Proving Temple's hypothesis for ¹Σg⁺, ³Σu⁺ and ¹Σu⁺ in He₂H³⁺ (line, R = 2.5 bohr)

Two electrons move in the continuum around fixed nuclei: He(1), H and He(2) lie on a line in that order, with spacing R, where R = 2.5. In atomic units Ĥ = h₁ + h₂ + 1/r₁₂, with h = −∇²/2 − 2/r_He(1) − 1/r_H − 2/r_He(2). Energies omit the nuclear repulsion, 2·2/2.5 + 4/5 = 2.4. The point group is D∞h, of whose rotations about the z axis only multiples of 45° are used to sort the states. In each of the sectors ¹Σg⁺ (totally symmetric), ³Σu⁺ (transforming like z) and ¹Σu⁺, the levels are E₀ ≤ E₁ ≤ …, with each multiplet counted once. How much repulsion must a bound on E₁ keep for Temple's inequality to bound E₀?

Bounds are rounded outwards (lower ones and ρ down, upper ones up). Gaps and widths come from the printed numbers, and the gaps are rounded up.

For a normalized ψ of K symmetrized correlated Gaussians, λ = ⟨Ĥ⟩ is an upper bound and r = (Ĥ − λ)ψ is the residual. If λ < ρ ≤ E₁, then (Ĥ − E₀)(Ĥ − ρ) ≥ 0, which gives Temple's E₀ ≥ λ − ‖r‖²/(ρ − λ). Even with half its kinetic energy, h is certified to stay above −6. So with T the electrons' kinetic energy and any s > 0, Ĥ + c ≥ (T + s)/2 for c = 12 + s/2. Dividing the product by Ĥ + c discounts the residual's short wavelengths, and gives the weighted bound E₀ ≥ λ − μ(ρ + c)/(ρ − λ) for a certified μ ≥ 2⟨r|(T + s)⁻¹|r⟩. Both norms are rounded up far enough to cover the rounding of λ.

The states of h below −0.59 are counted by the eigenvalues above 1 of its Birman–Schwinger kernel. Expanding that in 1950 Sturmians, with a bound on the rest, shows that eigenvalue number 28 is at most 0.984, so there are only 27: 6×σg + 5×σu + 3×πu + 2×πg + δg + δu + φu. Gaussian orbitals |i⟩ approximate those, and 2×πu + 2×σg + πg + 2×σu more, marked °, allow for correlation. Bounds on their residuals prove h ≥ Σ eᵢ|i⟩⟨i| − 0.59(1 − P), where P projects on all 37. These are the main ones used below, with their radius about the centre of charge, their mean inverse distance from each kind of centre (which shows where they sit) and their e:

orbital | √⟨r²⟩ | ⟨1/r_He(1)⟩ | ⟨1/r_H⟩ | e
1σg | 2.55 | 1.08 | 0.43 | −2.8173
1σu | 2.58 | 1.10 | 0.41 | −2.8069
2σg | 1.49 | 0.46 | 1.16 | −1.9756
2σu | 2.4 | 0.50 | 0.55 | −1.2305
3σg | 3.6 | 0.34 | 0.38 | −1.1289
3σu | 4.2 | 0.37 | 0.27 | −1.0602
4σu | 5.2 | 0.26 | 0.28 | −0.6674
8σg° | 3.5 | 0.89 | 0.64 | −0.2335
6σu° | 3.8 | 0.60 | 0.41 | −0.1711
7σu° | 4.2 | 0.95 | 0.32 | −0.0927

Without repulsion a configuration has its bare energy, the sum of its e. A state with an electron outside P is only known to lie above −2.8173 − 0.59 = −3.4073, a ceiling on every bound from these orbitals. Bazley's projection restores part of the repulsion: by Cauchy–Schwarz, 1/r₁₂ is at least the operator that is (Q r₁₂ Q)⁻¹ on a set Q of configurations and 0 elsewhere, so that replacement lowers every level. A bound is set either by an eigenvalue of the matrix inside Q or by something left outside. Q starts from the lowest two configurations. Each later step adds the lowest one outside if that holds the bound down, and otherwise the one that gains most at that step. The first few give a certificate: with their bare energies D on a diagonal and a rounded matrix M ≥ Q r₁₂ Q, completing squares in D + M⁻¹ − x leaves as many negative ones as there are eigenvalues below x. That is done with the exact M⁻¹ and shown rounded, without terms under 0.0005, and rounding M and x can leave it a little below the table's row for the same configurations. The conclusions use each table's last row, and not these short certificates. Each table also shows how far below λ the two bounds on E₀ fall with that ρ, rounded up.

¹Σg⁺ has 8·9/2 (σg⊗σg) + 7·8/2 (σu⊗σu) + 5·6/2 (πu⊗πu) + 3·4/2 (πg⊗πg) + 1·2/2 (δg⊗δg) + 1·2/2 (δu⊗δu) + 1·2/2 (φu⊗φu) = 88 configurations. With K = 128 (18 s), λ = −5.41546287, ‖r‖² = 0.0810, s = 2, c = 13 and μ = 5.94×10⁻⁷.

added to Q | its bare energy | ρ set by | ρ | ρ − λ | Temple gap | weighted gap
nothing |  | (1σu)² | −5.614 | −0.19853713 | no bound | no bound
(1σg)² | −2.8173 − 2.8173 = −5.6346 | Q's matrix | −5.303 | 0.11246287 | 0.721 | 0.00004066
(1σu)² | −2.8069 − 2.8069 = −5.6138 | 1σg 2σg | −4.793 | 0.62246287 | 0.131 | 0.00000784
1σg 2σg | −2.8173 − 1.9756 = −4.7929 | Q's matrix | −4.739 | 0.67646287 | 0.120 | 0.00000726
1σu 3σu | −2.8069 − 1.0602 = −3.8671 | Q's matrix | −4.733 | 0.68246287 | 0.119 | 0.00000720
1σg 3σg | −2.8173 − 1.1289 = −3.9462 | Q's matrix | −4.725 | 0.69046287 | 0.118 | 0.00000712
1σg 8σg° | −2.8173 − 0.2335 = −3.0508 | Q's matrix | −4.721 | 0.69446287 | 0.117 | 0.00000709
all 88 |  | Q's matrix | −4.660 | 0.75546287 | 0.108 | 0.00000656

In this order it takes one configuration to lift ρ above λ. For the first three, with x = −4.743:

rows of M | rows of M⁻¹, to four decimals | diagonal of D + M⁻¹ − x
3.02  −1.90  0.13 | 0.5497  0.3502  0.0392 | −0.3419
−1.90  3.04  −0.51 | 0.3502  0.5626  0.0884 | −0.3082
0.13  −0.51  2.73 | 0.0392  0.0884  0.3810 | 0.3311

The quadratic form is about −0.342(v₁ − 1.024v₂ − 0.115v₃)² + 0.336(v₃ + 0.383v₂)² + 0.0012v₂². Outside Q nothing is below 1σu 2σu at −4.0374, so E₁ ≥ −4.743, against the table's −4.739.

³Σu⁺ has 8·7 (σg⊗σu) + 5·3 (πu⊗πg) + 1·1 (δg⊗δu) = 72 configurations. With K = 128 (22 s), λ = −5.41533065, ‖r‖² = 0.0790, s = 2, c = 13 and μ = 4.23×10⁻⁷.

added to Q | its bare energy | ρ set by | ρ | ρ − λ | Temple gap | weighted gap
nothing |  | 1σu 2σg | −4.783 | 0.63233065 | 0.125 | 0.00000550
1σg 1σu | −2.8173 − 2.8069 = −5.6242 | 1σu 2σg | −4.783 | 0.63233065 | 0.125 | 0.00000550
1σu 2σg | −2.8069 − 1.9756 = −4.7825 | Q's matrix | −4.430 | 0.98533065 | 0.0802 | 0.00000368
1σg 2σu | −2.8173 − 1.2305 = −4.0478 | Q's matrix | −4.421 | 0.99433065 | 0.0795 | 0.00000365
2σg 2σu | −1.9756 − 1.2305 = −3.2061 | Q's matrix | −4.416 | 0.99933065 | 0.0791 | 0.00000364
2σg 3σu | −1.9756 − 1.0602 = −3.0358 | Q's matrix | −4.415 | 1.00033065 | 0.0790 | 0.00000364
2σg 6σu° | −1.9756 − 0.1711 = −2.1467 | Q's matrix | −4.414 | 1.00133065 | 0.0789 | 0.00000363
all 72 |  | Q's matrix | −4.407 | 1.00833065 | 0.0784 | 0.00000361

Dropping the repulsion already gives ρ > λ. For the first three, with x = −4.423:

rows of M | rows of M⁻¹, to four decimals | diagonal of D + M⁻¹ − x
4.93  −0.45  0.35 | 0.2066  0.0283  −0.0165 | −0.9946
−0.45  2.89  −0.68 | 0.0283  0.3680  0.0746 | 0.0085
0.35  −0.68  3.22 | −0.0165  0.0746  0.3281 | 0.7033

The quadratic form is about −0.995(v₁ − 0.028v₂ + 0.017v₃)² + 0.704(v₃ + 0.105v₂)² + 0.0015v₂². Outside Q nothing is below 1σu 3σg at −3.9358, so E₁ ≥ −4.423, against the table's −4.421.

¹Σu⁺ has 8·7 (σg⊗σu) + 5·3 (πu⊗πg) + 1·1 (δg⊗δu) = 72 configurations. With K = 256 (76 s), λ = −4.6053158, ‖r‖² = 0.0565, s = 2, c = 13 and μ = 1.65×10⁻⁶.

added to Q | its bare energy | ρ set by | ρ | ρ − λ | Temple gap | weighted gap
nothing |  | 1σu 2σg | −4.783 | −0.1776842 | no bound | no bound
1σg 1σu | −2.8173 − 2.8069 = −5.6242 | Q's matrix | −4.735 | −0.1296842 | no bound | no bound
1σu 2σg | −2.8069 − 1.9756 = −4.7825 | Q's matrix | −4.383 | 0.2223158 | 0.255 | 0.0000640
1σg 2σu | −2.8173 − 1.2305 = −4.0478 | Q's matrix | −4.364 | 0.2413158 | 0.235 | 0.0000591
1σg 4σu | −2.8173 − 0.6674 = −3.4847 | Q's matrix | −4.363 | 0.2423158 | 0.234 | 0.0000589
1σu 8σg° | −2.8069 − 0.2335 = −3.0404 | Q's matrix | −4.361 | 0.2443158 | 0.232 | 0.0000584
1σg 7σu° | −2.8173 − 0.0927 = −2.9100 | Q's matrix | −4.359 | 0.2463158 | 0.230 | 0.0000579
all 72 |  | Q's matrix | −4.336 | 0.2693158 | 0.210 | 0.0000531

In this order it takes two configurations to lift ρ above λ. For the first three, with x = −4.365:

rows of M | rows of M⁻¹, to four decimals | diagonal of D + M⁻¹ − x
1.125  −0.273  −0.099 | 0.9200  0.1079  0.0564 | −0.3392
−0.273  2.733  −0.775 | 0.1079  0.4065  0.1051 | −0.0110
−0.099  −0.775  3.098 | 0.0564  0.1051  0.3509 | 0.6681

The quadratic form is about 0.668(v₃ + 0.084v₁ + 0.157v₂)² − 0.344(v₁ − 0.288v₂)² + 0.0010v₂². Outside Q nothing is below 1σu 3σg at −3.9358, so E₁ ≥ −4.365, against the table's −4.364.

Below, E₀ is enclosed by λ and the smallest gap. Separate Ritz calculations bound E₁ from above. The width of E₀'s enclosure is given relative to the ionization energy (the ion's ground energy, from a separate trial function, less this level's upper bound: −2.817 + 5.415 = 2.598 for ¹Σg⁺, −2.817 + 5.415 = 2.598 for ³Σu⁺, −2.817 + 4.605 = 1.788 for ¹Σu⁺).

sector | leading configurations of E₀ → E₁ (uncertified) | E₀ | width | E₁ | E₁ − E₀
¹Σg⁺ | (1σg)² (51%) → (1σg)² (36%) | [−5.41546943, −5.41546287] | 0.00025% | [−4.66, −4.603] | [0.755, 0.813]
³Σu⁺ | 1σg 1σu (over 99%) → 1σu 2σg (98%) | [−5.41533426, −5.41533065] | 0.00014% | [−4.407, −4.400] | [1.008, 1.016]
¹Σu⁺ | 1σg 1σu (71%) → 1σu 2σg (69%) | [−4.6053689, −4.6053158] | 0.0030% | [−4.336, −4.292] | [0.269, 0.314]

The second Ritz value of ψ's Gaussians, −4.600 in ¹Σg⁺, is above E₁ and would be a false ρ. The lowest triplet is ³Σu⁺, as the same methods give ³Σg⁺ ≥ −4.4181, ³Πu ≥ −3.8864, ³Πg ≥ −3.8776 and at least −3.4670 in every other sector.